Closed walks for free fermions on an infinite decorated chain of three sites per cell

Each site has one fermion mode, and the number of particles is free. H is the sum of h over all shifts of the site numbers by multiples of 3. Enclose the ground-state energy per cell, e₀, for
  (a) h = (−c₁†c₂ − c₁†c₅ − c₂†c₃ + c₂†c₄ − c₂†c₅ + h.c.) + c₁†c₁ − c₂†c₂ + c₃†c₃
  (b) h = (−c₁†c₂ + c₁†c₅ − c₂†c₃ − c₂†c₄ − c₂†c₅ + h.c.)
  (c) h = (−c₁†c₂ − c₁†c₅ + c₂†c₃ − c₂†c₄ − c₂†c₅ + h.c.) + c₁†c₁ + c₂†c₂ + c₃†c₃
  (d) h = (−c₁†c₂ − c₁†c₅ − 3c₂†c₃ − 2c₂†c₄ − c₂†c₅ + h.c.)

Bounds, including intermediate ones, are rounded outwards (lower ones down, upper ones up). Percentages come from the rounded numbers as printed.

(a) Let T be the one-particle matrix, with traces per cell. Filling its negative levels gives e₀ = (tr T − S)/2, with S = tr |T|. S is bounded through the traces of powers of T, which are sums over closed walks. Here tr T = 1. Applied to each site's unit vector, T, T² and T³ give the nonzero amplitudes (with × marking repeats)
  site 1: {−1 ×2, 1 ×2}, {−1 ×4, 1 ×5, 4}, {−8, −7, −2 ×3, −1 ×4, 1 ×5, 4, 6}
  site 2: {−1 ×6, 1}, {−1, 1 ×5, 2 ×2, 7}, {−12 ×2, −11, −8, −7 ×2, −2 ×2, −1 ×3, 1 ×3, 6}
  site 3: {−1, 1}, {−1, 1 ×4, 2}, {−7, −2, −1 ×5, 1 ×2, 2}
Their squared norms add up to tr T² = 4 + 7 + 2 = 13, tr T⁴ = 25 + 63 + 9 = 97 and tr T⁶ = 186 + 621 + 64 = 871. By Hölder's inequality, √((tr T²)³/tr T⁴) ≤ S ≤ √(n tr T²) for n sites. That is √(13³/97) ≤ S ≤ √(3·13), or 4.7591 ≤ S ≤ 6.2450.

By the rows' sums of absolute values, every level has a size x between 0 and 7. Sum over the levels a polynomial that is nonnegative there, and whose only odd power is x:
  (x − 2)²(7 − x)(x + 11) = −x⁴ + 89x² − 324x + 308, so S ≤ (−97 + 89·13 + 308·3)/324 = 496/81 ≤ 6.1235
  (x² − 4x + 3)²(x² + 8x + 19) = x⁶ − 23x⁴ + 235x² − 384x + 171, so S ≤ (871 − 23·97 + 235·13 + 171·3)/384 = 23/4 = 5.75
Finally, e₀ = (1 − S)/2.

Hence −2.375 ≤ e₀ ≤ −1.8795, a gap of 21% of the upper bound's depth below the spectrum's mean (at 1/2). A grid of wavevectors gives −2.307 (uncertified).

(b) Here tr T = 0. Applied to each site's unit vector, T, T² and T³ give the nonzero amplitudes
  site 1: {−1 ×2, 1}, {−1 ×4, 1 ×5, 3}, {−6 ×2, −2 ×2, −1 ×3, 1 ×3, 6}
  site 2: {−1 ×5, 1}, {−1, 1 ×5, 6}, {−9 ×2, −6 ×3, 1 ×2, 6}
  site 3: {−1}, {−1, 1 ×5}, {−6, −1 ×5, 1}
So tr T² = 3 + 6 + 1 = 10, tr T⁴ = 18 + 42 + 6 = 66 and tr T⁶ = 122 + 308 + 42 = 472. By Hölder's inequality, √(10³/66) ≤ S ≤ √(3·10), or 3.8924 ≤ S ≤ 5.4773.

Now x ≤ 6:
  (x − 2)²(6 − x)(x + 10) = −x⁴ + 72x² − 256x + 240, so S ≤ (−66 + 72·10 + 240·3)/256 = 687/128 ≤ 5.3672
  (2x² − 8x + 5)²(2x² + 16x + 37) = 8x⁶ − 196x⁴ + 1878x² − 2560x + 925, so S ≤ (8·472 − 196·66 + 1878·10 + 925·3)/2560 = 2479/512 ≤ 4.8418
Finally, e₀ = −S/2.

Hence −2.4209 ≤ e₀ ≤ −1.9462, a gap of 24% of the upper bound's depth below the spectrum's mean (at 0). A grid of wavevectors gives −2.106.

(c) Here tr T = 3. Applied to each site's unit vector, T, T² and T³ give the nonzero amplitudes
  site 1: {−1 ×3, 1}, {−1 ×5, 1 ×4, 2 ×2, 4}, {−10 ×2, −7, −2 ×4, −1 ×5, 1 ×4, 2 ×2, 6}
  site 2: {−1 ×5, 1 ×2}, {−1 ×4, 1 ×2, 2 ×3, 7}, {−10 ×4, −7, −3 ×2, −2 ×2, −1 ×4, 2 ×4, 9, 11}
  site 3: {1 ×2}, {−1 ×5, 2 ×2}, {−2 ×2, −1 ×5, 1 ×2, 2 ×2, 4, 9}
So tr T² = 4 + 7 + 2 = 13, tr T⁴ = 33 + 67 + 13 = 113 and tr T⁶ = 318 + 697 + 120 = 1135. By Hölder's inequality, √(13³/113) ≤ S ≤ √(3·13), or 4.4093 ≤ S ≤ 6.2450.

Now x ≤ 7:
  (x − 2)²(7 − x)(x + 11) = −x⁴ + 89x² − 324x + 308, so S ≤ (−113 + 89·13 + 308·3)/324 = 164/27 ≤ 6.0741
  (x² − 4x + 3)²(x² + 8x + 19) = x⁶ − 23x⁴ + 235x² − 384x + 171, so S ≤ (1135 − 23·113 + 235·13 + 171·3)/384 = 263/48 ≤ 5.4792
  x(x − 3)²(7 − x)(13x² + 169x + 600) = −13x⁶ + 934x⁴ − 19953x² + 37800x, so S ≥ (13·1135 − 934·113 + 19953·13)/37800 ≥ 4.4603
Finally, e₀ = (3 − S)/2.

Hence −1.2396 ≤ e₀ ≤ −0.7301, a gap of 23% of the upper bound's depth below the spectrum's mean (at 3/2). A grid of wavevectors gives −1.123.

(d) Here tr T = 0. Applied to each site's unit vector, T, T² and T³ give the nonzero amplitudes
  site 1: {−2, −1 ×2}, {1 ×3, 2 ×3, 3 ×5, 6 ×2}, {−40, −26 ×2, −9 ×2, −8 ×2, −6 ×4, −3 ×6, −2 ×2}
  site 2: {−3, −2, −1 ×4}, {1 ×3, 2, 3 ×7, 17}, {−51, −40, −37 ×2, −26 ×2, −12, −9 ×5, −6 ×4, −5 ×2, −3}
  site 3: {−3}, {3 ×4, 6, 9}, {−51, −9 ×7, −6, −3 ×3}
So tr T² = 6 + 17 + 9 = 32, tr T⁴ = 132 + 359 + 153 = 644 and tr T⁶ = 3448 + 9043 + 3231 = 15722. By Hölder's inequality, √(32³/644) ≤ S ≤ √(3·32), or 7.1331 ≤ S ≤ 9.7980.

Now x ≤ 9:
  (x − 3)²(9 − x)(x + 15) = −x⁴ + 162x² − 864x + 1215, so S ≤ (−644 + 162·32 + 1215·3)/864 = 8185/864 ≤ 9.4734
  (x² − 7x + 10)²(x² + 14x + 59) = x⁶ − 68x⁴ + 2211x² − 6860x + 5900, so S ≤ (15722 − 68·644 + 2211·32 + 5900·3)/6860 = 4313/490 ≤ 8.8021
Finally, e₀ = −S/2.

Hence −4.4011 ≤ e₀ ≤ −3.5665, a gap of 23% of the upper bound's depth below the spectrum's mean (at 0). A grid of wavevectors gives −3.884.